Is the ground state in a magnetic field rotationally symmetric?

(a) A particle in the plane has H = −∇² − BL + B²r²/4 + v, with L its angular momentum, B = 3 and v = 4r² + 16/r. Let E(m) be its lowest energy with L = m. Without a field the ground state has m = 0. Prove or refute that it still has.
(b) As in (a), with B = 4.
(c) As in (a), with B = 6.

Bounds are rounded outwards (lower ones down, upper ones up). Differences and percentages come from the rounded numbers as printed.

(a) For ψ = rᵐe^(imθ)f(r) with m ≥ 0, f is a radial function in 2m + 2 dimensions with V = v + B²r²/4 − mB, and E(−m) = E(m) + 2mB.

For m = 2, V = 25r²/4 − 6 + 16/r. The state f = e^(−a²r²/2) has ⟨rⁿ⁺²⟩/⟨rⁿ⟩ = (n + 6)/(2a²) and ⟨r⟩ = 15√π/(16a), and kinetic energy 3a². So ⟨H⟩ = 3a² + 75/(4a²) − 6 + 6√π·a, which has a minimum near a = 1.27, and a = 4/3 gives E(2) ≤ 16/3 + 675/64 − 6 + 8√π = 1897/192 + 8√π < 24.06.

For m = 0, V = 25r²/4 + 16/r. For real W(r), integrating ‖ψ′ + Wψ‖² by parts gives H = A†A + U, with A = d/dr + W and U = V + div W − W², where div W = W′ + W/r (it is enough to treat ψ that vanish near r = 0). As A†A ≥ 0, E(0) ≥ inf U, and a number lies under U if the difference can be written with no negative term. With W = br + a, U = (25/4 − b²)r² − 2abr + 2b − a² + (a + 16)/r, and inf U is largest near a = −2.28 and b = 2.50. For W = 5r/2 − 5/2,
  div W = 5 − 5/(2r) and W² = 25r²/4 − 25r/2 + 25/4
  U = 25r/2 − 5/4 + 27/(2r)
  r(U − 74/3) = 25r²/2 − 311r/12 + 27/2 = (25/2)(r − 311/300)² + 479/7200 ≥ 0
so E(0) ≥ 74/3 > 24.66.

So the claim is false. Uncertified, the levels for m = 0 to 4 are 26.379, 24.291, 23.629, 23.819 and 24.515. The proved E(0) − E(2) ≥ 24.66 − 24.06 = 0.6 is 22% of the numerical difference.

(b) For m = 3, V = 8r² − 12 + 16/r. The state f = e^(−a²r²/2) has ⟨rⁿ⁺²⟩/⟨rⁿ⟩ = (n + 8)/(2a²) and ⟨r⟩ = 35√π/(32a), and kinetic energy 4a². So ⟨H⟩ = 4a² + 32/a² − 12 + 5√π·a, which has a minimum near a = 1.46, and a = 3/2 gives E(3) ≤ 9 + 128/9 − 12 + 15√π/2 = 101/9 + 15√π/2 < 24.52.

For m = 0, V = 8r² + 16/r. With W = ar, U = (8 − a²)r² + 2a + 16/r, and inf U is largest near a = 0.926. For W = r,
  div W = 2 and W² = r²
  U = 7r² + 2 + 16/r
  r(U − 199/8) = 7r³ − 183r/8 + 16 = 7r(r − 1)² + 14(r − 239/224)² + 223/3584 ≥ 0
so E(0) ≥ 199/8 > 24.87.

So the claim is false. Uncertified, the levels for m = 0 to 5 are 28.833, 25.910, 24.638, 24.327, 24.574 and 25.167. The proved E(0) − E(3) ≥ 24.87 − 24.52 = 0.35 is 7.8% of the numerical difference.

(c) For m = 5, V = 13r² − 30 + 16/r. The state f = e^(−a²r²/2) has ⟨rⁿ⁺²⟩/⟨rⁿ⟩ = (n + 12)/(2a²) and ⟨r⟩ = 693√π/(512a), and kinetic energy 6a². So ⟨H⟩ = 6a² + 78/a² − 30 + 63√π·a/16, which has a minimum near a = 1.77, and a = 7/4 gives E(5) ≤ 147/8 + 1248/49 − 30 + 441√π/64 < 26.06.

For m = 0, V = 13r² + 16/r. With W = ar, U = (13 − a²)r² + 2a + 16/r, and inf U is largest near a = 1.27. For W = r,
  div W = 2 and W² = r²
  U = 12r² + 2 + 16/r
  r(U − 29) = 12r³ − 27r + 16 = 12r(r − 1)² + 24(r − 13/16)² + 5/32 ≥ 0
so E(0) ≥ 29.

So the claim is false. Uncertified, the levels for m = 0 to 5 are 34.367, 29.861, 27.551, 26.447, 26.019 and 26.002. The proved E(0) − E(5) ≥ 29 − 26.06 = 2.94 is 35% of the numerical difference.